Ground-state conditions on ⟨ZZ⟩ for the transverse-field Ising ferromagnet on the columnar dimer square lattice, J = (−1, −0.6, −0.5), h = 0.8

Spins 1/2 with Pauli matrices X, Y, Z sit on the infinite columnar dimer square lattice. Its 2D cell has two sites (A1, A2), and A2(−1,0) is A2 shifted by (−1,0) cells. Each cell's four bonds form three symmetry classes:
class 1, J₁ = −1: A1–A2 (making dimers)
class 2, J₂ = −0.6: A1–A2(−1,0) (making dimers)
class 3, J₃ = −0.5: A1–A1(0,1), A2–A2(0,1) (making chains)
H = Σ J ZᵢZⱼ − h Σ Xᵢ counts each bond once, with h = 0.8. Bound z₃, the mean of ⟨ZZ⟩ over the class-3 bonds, from both sides, for every periodic state that has the least energy per site, e.

Bounds and ranges are rounded outwards (lower ends down, upper ends up). Widths and percentages come from the printed numbers.

Let z₁, z₂, z₃ be the means of ⟨ZZ⟩ over each class and x that of ⟨X⟩ over the sites. Then e = −0.5 z₁ − 0.3 z₂ − 0.5 z₃ − 0.8 x. A ground state is stationary, ⟨[H, O]⟩ = 0 for any local O. It is also stable, ⟨P†[H, P]⟩ ≥ 0, as no local operator P can lower its energy (Bratteli–Kishimoto–Robinson). Both conditions are linear in the state, so they survive averaging over symmetries.

Call A1 site 0 and its neighbours A2, A2(−1,0), A1(0,1), A1(0,−1) sites 1 to 4. Then
  [H, Z₀]/2i = 0.8 Y₀
  [H, Y₀]/2i = −0.8 Z₀ + X₀Z₁ + 0.6 X₀Z₂ + 0.5 X₀Z₃ + 0.5 X₀Z₄
For P = aZ₀ + ibY₀, stability reads a²(0.8 x) + 2ab(0.8) + b²(0.8 x + z₁ + 0.6 z₂ + z₃) ≥ 0 for all real a and b. So x > 0 and, since |⟨ZZ⟩| ≤ 1, the determinant gives 0.8 x² + 2.6 x ≥ 0.8. That alone proves x ≥ 0.283.
Stationarity of Y₀Z₁, with equivalent strings merged, is
  x + 0.8 ⟨Y₀Y₁⟩ − 0.8 z₁ + 0.6 ⟨X₀Z₁Z₂⟩ + ⟨X₀Z₁Z₃⟩ = 0.

Any state bounds e from above. These repeat a unit along the given cell vectors, perhaps with commuting or disjoint gates on top, so that interval arithmetic can evaluate them on the infinite lattice.
optimized unit | repeated by | e ≤
two unentangled spins | (1,0) (0,1) | −1.4230
two spins with 4 commuting gates exp(−iθSᶻSᶻ), one a bond, in local axes | (1,0) (0,1) | −1.4242
one 16-site cluster | (2,0) (0,4) | −1.4240
one 16-site cluster joined by three 4-site gates | (2,0) (0,4) | −1.4242

The matrix ⟨P†Q⟩ over any list of operators is positive semidefinite in every state. A ground state averaged over symmetries keeps its energy, so entries can be equated under translations and 4 point operations, and many vanish or coincide by spin symmetries and time reversal. Optimizing over the remaining entries, or moments, is a semidefinite program, whose dual certificate is verified in interval arithmetic. The list is centred on A1, with 1 included, and reach is the sum of an operator's sites' distances from the centre, in bonds. This positivity uses X, Y, Z to reach 2 (39); H's own bond strings to reach 5 (36); other Pauli strings on bonds to reach 1 (32); products of spins two steps apart to reach 2 (126). Stability uses X, Y, Z to reach 2 (39); bond strings to reach 1 (36). The equations come from those short products O of two listed operators whose commutator needs no new moment. Each row minimizes and maximizes z₃, and also e where no trial energy is assumed.
row | constraints | moments | equations | z₃ | width, of the possible 2 | e | seconds for z₃
1 | positivity, and e at most the unentangled state's | 1200 | 0 | 0.867 to 0.926 | 3.0% | ≥ −1.4254 | 2
2 | positivity, and e at most the best trial state's | 1200 | 0 | 0.877 to 0.919 | 2.1% | ≥ −1.4254 | 3
3 | positivity and stationarity, with no trial state | 1200 | 29 | −0.909 to 0.909 | 91% | −1.4252 to 1.4252 | 2
4 | row 3, and stability for P on one site | 1200 | 29 | −0.206 to 0.905 | 56% | −1.4252 to −0.8247 | 3
5 | row 3, and stability for sums of one-site operators | 1249 | 45 | −0.117 to 0.904 | 51% | −1.4252 to −0.9072 | 2
6 | row 5, with bond strings in those sums | 1451 | 111 | 0.043 to 0.902 | 43% | −1.4251 to −1.0214 | 4
7 | row 6 without stationarity | 1451 | 0 | 0.008 to 0.903 | 45% | −1.4253 to −1.0022 | 3
8 | row 6, and e at most the best trial state's | 1451 | 111 | 0.894 to 0.902 | 0.40% | ≥ −1.4251 | 4
9 | row 8 with longer lists | 3372 | 289 | 0.898 to 0.902 | 0.20% | ≥ −1.4246 | 54

Row 9 takes X, Y, Z to reach 3 (75); three-spin products to reach 2 (162) for positivity and X, Y, Z to reach 3 (75) for stability. The trial energy alone (row 2) leaves a window of 0.042, stability and stationarity alone (row 6) leave 0.859, and together (row 8) they leave 0.008. With no wavefunction at all, the conditions prove e ≤ −1.0214, which is weaker than even the unentangled state.

The rows' certificates aren't printed. Row 9 gives the best lower bound on e, and a trial state the best upper one. So −1.4246 ≤ e ≤ −1.4242. Quantum Monte Carlo on 960 sites at temperature 1/10 gives an uncertified −1.4251 ± 0.0004, which is 0.0005 below the lower bound, but within twice its error of it.
The result is 0.898 ≤ z₃ ≤ 0.902, from row 9. The unentangled state has 0.905, which is ruled out, and the best trial state has 0.902. Row 8 also bounds other symmetry-averaged means:
mean | proved range
z₁ | 0.898 to 0.905
z₂ | 0.894 to 0.903
x | 0.313 to 0.324
ZZ on A1–A2(0,1) (2 steps apart) | 0.892 to 0.901
ZZ on A1–A2(−1,1) (2 steps apart) | 0.892 to 0.901
ZZ on A1–A1(1,1) (3 steps apart) | 0.890 to 0.902

At other fields, row 6 needs no trial state to give:
h | z₃ | e | width of e's range, relative to its lower end
0.2 | −0.354 to 0.995 | −1.3078 to −0.4230 | 68%
0.4 | −0.172 to 0.977 | −1.3309 to −0.6579 | 51%
0.6 | −0.062 to 0.946 | −1.3699 to −0.8425 | 38%
1 | 0.123 to 0.844 | −1.4974 to −1.2004 | 20%
1.2 | 0.168 to 0.770 | −1.5879 to −1.3807 | 13%
1.6 | 0.177 to 0.569 | −1.8270 to −1.7464 | 4.4%